Casimir bounds for a Heisenberg magnet on a graph of nine sites and eleven bonds

Site i has spin sᵢ and spin vector Sᵢ (ħ = 1). Enclose the lowest eigenvalue E₀ of
  (a) H = 2S₁·S₂ + S₂·S₃ + 3S₂·S₄ + 3S₃·S₅ + 2S₄·S₅ + S₄·S₆ + S₄·S₇ + S₅·S₈ + S₆·S₉ + 2S₇·S₈ + 3S₇·S₉, with all spins 1/2
  (b) H = 3S₁·S₂ + S₂·S₃ + 2S₂·S₄ + S₃·S₅ + S₄·S₅ + S₄·S₆ + 2S₄·S₇ + 3S₅·S₈ + S₆·S₉ + S₇·S₈ + S₇·S₉, with spin 3/2 on sites 1, 2, 5, 6, 8 and 9; 1/2 on sites 3, 4 and 7
  (c) H = S₁·S₂ + 5S₂·S₃ + S₂·S₄ + 2S₃·S₅ + 2S₄·S₅ + 2S₄·S₆ + 5S₄·S₇ + 2S₅·S₈ + S₆·S₉ + 5S₇·S₈ + 5S₇·S₉, with all spins 1

Bounds are rounded outwards (lower ones down, upper ones up). Percentages come from the rounded numbers as printed.

(a) Giving each term its own lowest eigenvalue, E₀ ≥ −15. Larger blocks can do better, and the addition of angular momenta solves some of them.

If the spins of two groups of sites add up to p ≥ q, the scalar product of their spin vectors is at least −q(p + 1). Allowing stars (a site with some of its neighbours), write H as the sum of the left sides in
  2S₃·S₅ ≥ −2·(1/2)·(3/2) = −3/2
  S₂·(S₁ + S₄) ≥ −(1/2)·2 = −1
  S₂·(S₁ + S₃ + S₄) ≥ −(1/2)·(5/2) = −5/4
  S₄·(S₂ + S₅ + S₆ + S₇) ≥ −(1/2)·3 = −3/2
  S₅·(S₃ + S₄ + S₈) ≥ −5/4
  2S₇·(S₈ + S₉) ≥ −2·(1/2)·2 = −2
  S₉·(S₆ + S₇) ≥ −1
The shared terms add up: 2 + 1 = 3 for S₃·S₅, S₇·S₉; 1 + 1 = 2 for S₁·S₂, S₄·S₅; 1 + 1 + 1 = 3 for S₂·S₄. So E₀ ≥ −19/2 = −9.5. Allowing bipartite blocks (two groups with every bond between them) gains nothing.

For an upper bound, take 4a − 3b + 3c − 2d, where a = (1,2)(3,5)(4,6)(7,9), b = (1,6)(2,4)(3,5)(7,9), c = (2,4)(3,5)(6,9)(7,8), d = (1,6)(2,3)(4,5)(7,9) are products of singlets (↑↓ − ↓↑)/√2, with the free spin up. Between two of them, Sᵢ·Sⱼ is −3/4 or 3/4 times the overlap if their bonds link i to j in an odd or even number of steps, and otherwise 0. So
  ⟨a|H|a⟩ = (3/4)(−2 − 3 − 1 − 3) = −27/4
  ⟨a|b⟩ = −1/2, ⟨a|H|b⟩ = (−3/8)(−2 − 3 − 3 − 1 − 3) = 9/2
  ⟨a|c⟩ = 1/8, ⟨a|H|c⟩ = (3/32)(−2 − 3 − 3 − 1 − 1 − 1 − 2 − 3) = −3/2
  ⟨a|d⟩ = −1/4, ⟨a|H|d⟩ = (−3/16)(−2 − 1 − 3 − 3 − 2 − 1 − 3) = 45/16
  ⟨b|H|b⟩ = (3/4)(−3 − 3 − 3) = −27/4
  ⟨b|c⟩ = −1/4, ⟨b|H|c⟩ = (−3/16)(−3 − 3 − 1 − 2 − 3) = 9/4
  ⟨b|d⟩ = 1/2, ⟨b|H|d⟩ = (3/8)(−1 − 3 − 3 − 2 − 3) = −9/2
  ⟨c|H|c⟩ = (3/4)(−3 − 3 − 1 − 2) = −27/4
  ⟨c|d⟩ = −1/8, ⟨c|H|d⟩ = (−3/32)(−1 − 3 − 3 − 2 − 1 − 2 − 3) = 45/32
  ⟨d|H|d⟩ = (3/4)(−1 − 2 − 3) = −9/2
and ⟨H⟩ = [16·(−27/4) − 24·(9/2) + 24·(−3/2) − 16·(45/16) + 9·(−27/4) − 18·(9/4) + 12·(−9/2) + 9·(−27/4) − 12·(45/32) + 4·(−9/2)]/[16 − 24·(−1/2) + 24·(1/8) − 16·(−1/4) + 9 − 18·(−1/4) + 12·(1/2) + 9 − 12·(−1/8) + 4] = −1461/184 ≤ −7.9402.

Hence −9.5 ≤ E₀ ≤ −7.9402, a gap of 20% of the trial energy's depth below the spectrum's mean (at 0). Numerically (uncertified) E₀ ≈ −8.5615, so the lower bound has 60% of the slack.

(b) Term by term, E₀ ≥ −151/4.

Allowing stars, write H as the sum of the left sides in
  2S₁·S₂ ≥ −2·(3/2)·(5/2) = −15/2
  2S₅·S₈ ≥ −15/2
  S₆·S₉ ≥ −(3/2)·(5/2) = −15/4
  S₂·(S₁ + S₃ + S₄) ≥ −(3/2)·(7/2) = −21/4
  S₄·(S₂ + S₅ + S₆ + S₇) ≥ −(1/2)·6 = −3
  S₅·(S₃ + S₈) ≥ −(3/2)·3 = −9/2
  S₇·(S₄ + S₈ + S₉) ≥ −(1/2)·(9/2) = −9/4
Here 2 + 1 = 3 for S₁·S₂, S₅·S₈; 1 + 1 = 2 for S₂·S₄, S₄·S₇. So E₀ ≥ −135/4 = −33.75. Allowing bipartite blocks gains nothing.

For an upper bound, take the state with
  S₆ + S₇ (spin 2) and S₄ + S₉ (spin 2) coupled to spin 0, with scalar product −6
  the singlets S₁·S₂ = S₅·S₈ = −15/4
  S₃ᶻ = 1/2
In a group of sites at its largest spin p, Sᵢ acts as sᵢ/p times the group's spin, and an inner bond gives sᵢsⱼ. A bond between separate factors of the state gives ⟨Sᵢᶻ⟩⟨Sⱼᶻ⟩. This gives ⟨H⟩ = 3·(−15/4) − 9/8 + 2·(−3/8) + 3·(−15/4) − 27/8 − 9/8 = −231/8 = −28.875.

Hence −33.75 ≤ E₀ ≤ −28.875, a gap of 17% of the trial energy's depth below the spectrum's mean (at 0). Numerically E₀ ≈ −31.1491, so the lower bound has 53% of the slack.

(c) Term by term, E₀ ≥ −62.

Allowing stars, write H as the sum of the left sides in
  4S₂·S₃ ≥ −4·1·2 = −8
  S₄·S₆ ≥ −1·2 = −2
  S₂·(S₁ + S₃ + S₄) ≥ −1·4 = −4
  2S₅·(S₃ + S₄ + S₈) ≥ −2·1·4 = −8
  S₆·(S₄ + S₉) ≥ −1·3 = −3
  5S₇·(S₄ + S₈ + S₉) ≥ −5·1·4 = −20
Here 4 + 1 = 5 for S₂·S₃; 1 + 1 = 2 for S₄·S₆. So E₀ ≥ −45. Allowing bipartite blocks gains nothing.

For an upper bound, take the state with
  S₄ + S₈ + S₉ (spin 3) and S₅ + S₆ + S₇ (spin 3) coupled to spin 0, with scalar product −12
  the singlet S₂·S₃ = −2
  S₁ᶻ = 1
This gives ⟨H⟩ = 5·(−2) + 2·(−4/3) + 2·(−4/3) + 5·(−4/3) + 2·(−4/3) − 4/3 + 5·(−4/3) + 5·(−4/3) = −118/3 ≤ −39.3333.

Hence −45 ≤ E₀ ≤ −39.3333, a gap of 14% of the trial energy's depth below the spectrum's mean (at 0). Numerically E₀ ≈ −41.5145, so the lower bound has 62% of the slack.